The anatomy of a DQG certificate for quartet TcH₂ with Tc–H at 2 Å, (9e, 8o)

The model geometry, chosen for the quartet, is C2v, with these bond lengths in Å: each Tc–H 1.63. Angle: H1–Tc–H2 98°. From there Tc–H1 and Tc–H2 are set to 2 Å, the pieces moving rigidly. H is the Coulomb Hamiltonian of 9 electrons in the 8 natural orbitals of a ⁴B₂ CASSCF/def2-SVP (core potential on Tc) solution, with 4 inner orbitals (2 a₁, 1 b₁, 1 b₂) kept full. This finite model is defined by its integrals in double precision, and its lower bounds say nothing about the continuum.

Orbitals (C2v labels; main atomic weights):
1 (a₁): Tc 4d
2 (a₁): σ(Tc–H); H 1s 69%, Tc 5s 22%
3 (b₂): σ(Tc–H); H 1s 61%, Tc 4d 37%
4 (b₁), 5 (a₁), 6 (a₂): Tc 4d
7 (b₂): σ*(Tc–H); Tc 4d 58%, H 1s 39%
8 (a₁): σ*(Tc–H); Tc 5s 60%, H 1s 29%

The determinant Φ with occupations |22211100⟩ and unpaired spins up lies at −81.0994 hartree. E is H's lowest quartet eigenvalue, in millihartree (mEh) from there, and −E will be called the correlation energy. Which spin and symmetry blocks of the D, Q and G conditions carry the lower bound, and which squares hold its slack?

Energy bounds are rounded outwards (lower ones down, upper ones up). The gaps and percentages that follow come from the printed numbers, except the channels' shares in Φ and Ψ, which are rounded to add up to 100%.

⟨H⟩ is linear in the one- and two-electron density matrices (the moments), so its minimum under conditions that every state obeys is a lower bound, here certified in interval arithmetic. The minimizing moments are called the optimum. With annihilators a, occupations n = a†a and their total N, ⟨B†B⟩ ≥ 0 for any linear combination B of monomials aa (D), a†a† (Q) or a†a (G). For aaa (T1) or a†aa (T2), the three-electron terms cancel in ⟨B†B + BB†⟩ ≥ 0. T2′ is ⟨B†B + CC†⟩ ≥ 0, where C is of type a†aa and B adds single annihilators to it. The moments are averaged over the quartet (Φ's and Ψ's below, too), and obey the sum rules ⟨S²⟩ = 15/4 and ⟨X(N − 9)⟩ = 0 for X = 1 or a†a. So the 9 electrons form 21/2 singlet and 51/2 triplet pairs, and the 7 holes 6 and 15. The singlet operators are P(p,q) = (a_p↑a_q↓ + a_q↑a_p↓)/√2, P(p,p) = a_p↑a_p↓ and C(p,q) = (a†_p↑a_q↑ + a†_p↓a_q↓)/√2, and the triplets are represented by R(p,q) = a_p↑a_q↑ and M(p,q) = a†_p↑a_q↓. Each condition thus splits into a singlet and a triplet channel, which are matrices with a row for each operator.

Full CI (336 ⁴B₂ functions) gives a state Ψ with the leading weights |22211100⟩ 0.876, |21111111⟩ 0.032, |22111110⟩ 0.030, |22011120⟩ 0.027, |21211101⟩ 0.0095, |20211102⟩ 0.0067 and occupations 1.994, 1.931, 1.864, 1.002, 1.001, 1.001, 0.134, 0.073. Another quartet lies only about 19 mEh higher, so an optimum may resemble a mixture of states more than Ψ. Ψ proves E ≤ −67.23 and is numerically exact, so a lower bound's gap to that is its own slack. DQG gives E ≥ −88.1 in 0.1 s, a gap of 20.87 mEh, or 31% of the correlation energy.

The multipliers found write H − L = Σ w B†B, with L the bound and w ≥ 0 in mEh, up to the sum rules and the spin average. So in Φ the squares add up to −L = 88.1 mEh. These are the largest, with the leading terms of each normalized B (all such details are uncertified).
block | terms of B that annihilate Φ | its other terms | w | ⟨B†B⟩ in Φ | product
G triplet A₁ | 0.68 M(2,8) − 0.64 M(3,7) − 0.16 M(7,7) + … | 0.18 M(7,3) − 0.13 M(8,2) + 0.08 M(5,5) + 0.07 M(6,6) + 0.06 M(4,4) + … | 323 | 0.061 | 19.7
G singlet A₁ | 0.53 C(3,7) − 0.36 C(8,8) − 0.30 C(2,8) + … | −0.36 C(2,2) + 0.27 C(4,4) + 0.26 C(6,6) − 0.23 C(3,3) + 0.22 C(5,5) + … | 493 | 0.038 | 18.7
G triplet B₂ | 0.73 M(2,7) − 0.62 M(3,8) − 0.17 M(7,8) + … | 0.14 M(8,3) − 0.12 M(7,2) − 0.03 M(7,5) − 0.03 M(5,3) + … | 321 | 0.034 | 10.9
Q singlet B₂ | 0.62 P†(2,3) − 0.61 P†(2,7) + 0.47 P†(3,8) + … | −0.14 P†(7,8) + … | 264 | 0.019 | 5.02
That is 62% of the sum.

In Ψ they add up to the gap, and the bound would be exact if every B annihilated Ψ. These are the largest there.
block | terms of B that annihilate Φ | its other terms | w | ⟨B†B⟩ in Ψ | product
G singlet A₁ | 0.53 C(3,7) − 0.36 C(8,8) − 0.30 C(2,8) + … | −0.36 C(2,2) + 0.27 C(4,4) + 0.26 C(6,6) − 0.23 C(3,3) + 0.22 C(5,5) + … | 493 | 0.0055 | 2.71
G singlet A₂ | 0.61 C(4,7) + 0.39 C(3,4) + 0.33 C(6,8) + … | 0.22 C(4,3) − 0.20 C(6,1) + 0.17 C(7,4) + 0.07 C(8,6) − 0.05 C(6,2) | 75.1 | 0.033 | 2.48
G singlet B₁ | 0.63 C(6,7) + 0.45 C(3,6) + 0.37 C(1,4) + … | 0.23 C(4,1) + 0.20 C(6,3) + 0.18 C(7,6) + … | 74.3 | 0.033 | 2.45
G triplet A₁ | 0.77 M(8,8) + 0.53 M(7,7) − 0.34 M(3,7) + … | 0.05 M(7,3) + 0.04 M(6,6) + 0.04 M(4,4) + 0.03 M(5,5) − 0.02 M(8,2) + … | 118 | 0.010 | 1.18
That is 42% of the sum.

Each channel's share of those two sums, over all its squares before rounding, and the bound without it:
channel | rows | in Φ | in Ψ | E ≥ without it | factor on the gap
D singlet | 36 | 6% | 6% | −90.4 | ×1.11
D triplet | 28 | < 1% | < 1% | −88.1 | ×1.00
Q singlet | 36 | 15% | 12% | −114.9 | ×2.28
Q triplet | 28 | < 1% | 1% | −88.2 | ×1.00
G singlet | 64 | 43% | 61% | −376 | ×14.8
G triplet | 64 | 36% | 20% | −96.5 | ×1.40

Without the G singlet, the optimum violates G, for example on orbitals 2 [σ(Tc–H)], 5 [Tc 4d] and 8 [σ*(Tc–H)]. Take B₁ = a†₅↑a₂↑ and B₂ = a†₅↑a₈↑.
rounded mean of | Ψ | optimum
B₁†B₁ = n₂↑(1−n₅↑) = n₂↑ − n₂↑n₅↑ | 0.483 | 0.151
B₂†B₂ = (1−n₅↑)n₈↑ = n₈↑ − n₅↑n₈↑ | 0.019 | 0.080
B₁†B₂ = (1 − n₅↑)a†₂↑a₈↑ | 0.020 | 0.280
In the last column the cross term's size exceeds the Cauchy–Schwarz limit √(0.151×0.080) = 0.110. For B = B₁ − B₂, ⟨B†B⟩ = 0.151 + 0.080 − 2×0.280 = −0.329, against 0.462 in Ψ.

Without the Q singlet, the optimum violates Q, for example on orbital 1 [Tc 4d]. For B = a†₁↑a†₁↓, B†B = (1−n₁↑)(1−n₁↓) = 1 − n₁↑ − n₁↓ + n₁↑n₁↓ has the mean 0.001 in Ψ, but −0.108 in that optimum.

Without the G triplet, the optimum violates G, for example on orbitals 2, 3 [σ(Tc–H)]. Take B₁ = a†₂↑a₂↓ and B₂ = a†₃↑a₃↓.
rounded mean of | Ψ | optimum
B₁†B₁ = (1−n₂↑)n₂↓ = n₂↓ − n₂↑n₂↓ | 0.022 | 0.023
B₂†B₂ = (1−n₃↑)n₃↓ = n₃↓ − n₃↑n₃↓ | 0.033 | 0.004
B₁†B₂ = a†₂↓a₂↑a†₃↑a₃↓ = a†₂↓a†₃↑a₃↓a₂↑ | −0.016 | −0.025
In the last column the cross term's size exceeds the Cauchy–Schwarz limit √(0.023×0.004) = 0.010. For B = B₁ + B₂, ⟨B†B⟩ = 0.023 + 0.004 − 2×0.025 = −0.023, against 0.023 in Ψ.

Without the D singlet, the optimum violates D, for example on orbitals 3 [σ(Tc–H)], 4 [Tc 4d] and 7 [σ*(Tc–H)]. Take B₁ = a₃↓a₃↑, B₂ = a₄↓a₄↑ and B₃ = a₇↓a₇↑.
rounded mean of | Ψ | optimum
B₁†B₁ = n₃↑n₃↓ | 0.899 | 0.905
B₂†B₂ = n₄↑n₄↓ | 0.003 | 0.098
B₃†B₃ = n₇↑n₇↓ | 0.033 | 0.048
B₁†B₂ = a†₃↑a†₃↓a₄↓a₄↑ | 0.000 | 0.016
B₁†B₃ = a†₃↑a†₃↓a₇↓a₇↑ | −0.159 | −0.189
B₂†B₃ = a†₄↑a†₄↓a₇↓a₇↑ | 0.000 | −0.065
For B = B₁ + 2B₂ + 4B₃, the last column gives ⟨B†B⟩ = 0.905 + 4×0.098 + 16×0.048 + 4×0.016 − 8×0.189 − 16×0.065 = −0.423, against 0.167 in Ψ.

Dropping a single symmetry block of G gives these lower bounds, and factors on the gap.
symmetry | rows | singlet | triplet
A₁ | 22 | −349 (×13.5) | −95.8 (×1.37)
A₂ | 12 | −109.1 (×2.01) | −88.1 (×1.00)
B₁ | 12 | −110.8 (×2.09) | −88.1 (×1.00)
B₂ | 18 | −112.4 (×2.16) | −92.9 (×1.23)

Adding three-index channels to DQG, one at a time:
added | rows | E ≥ | gap closed | seconds
T1 doublet | 168 | −79.84 | 40% | 0.2
T1 quartet | 56 | −87.4 | 3.4% | 0.1
T2′ doublet | 520 | −69.31 | 90% | 1.1
T2′ quartet | 224 | −83.47 | 22% | 0.2
all four | 968 | −69.28 | 90% | 1.5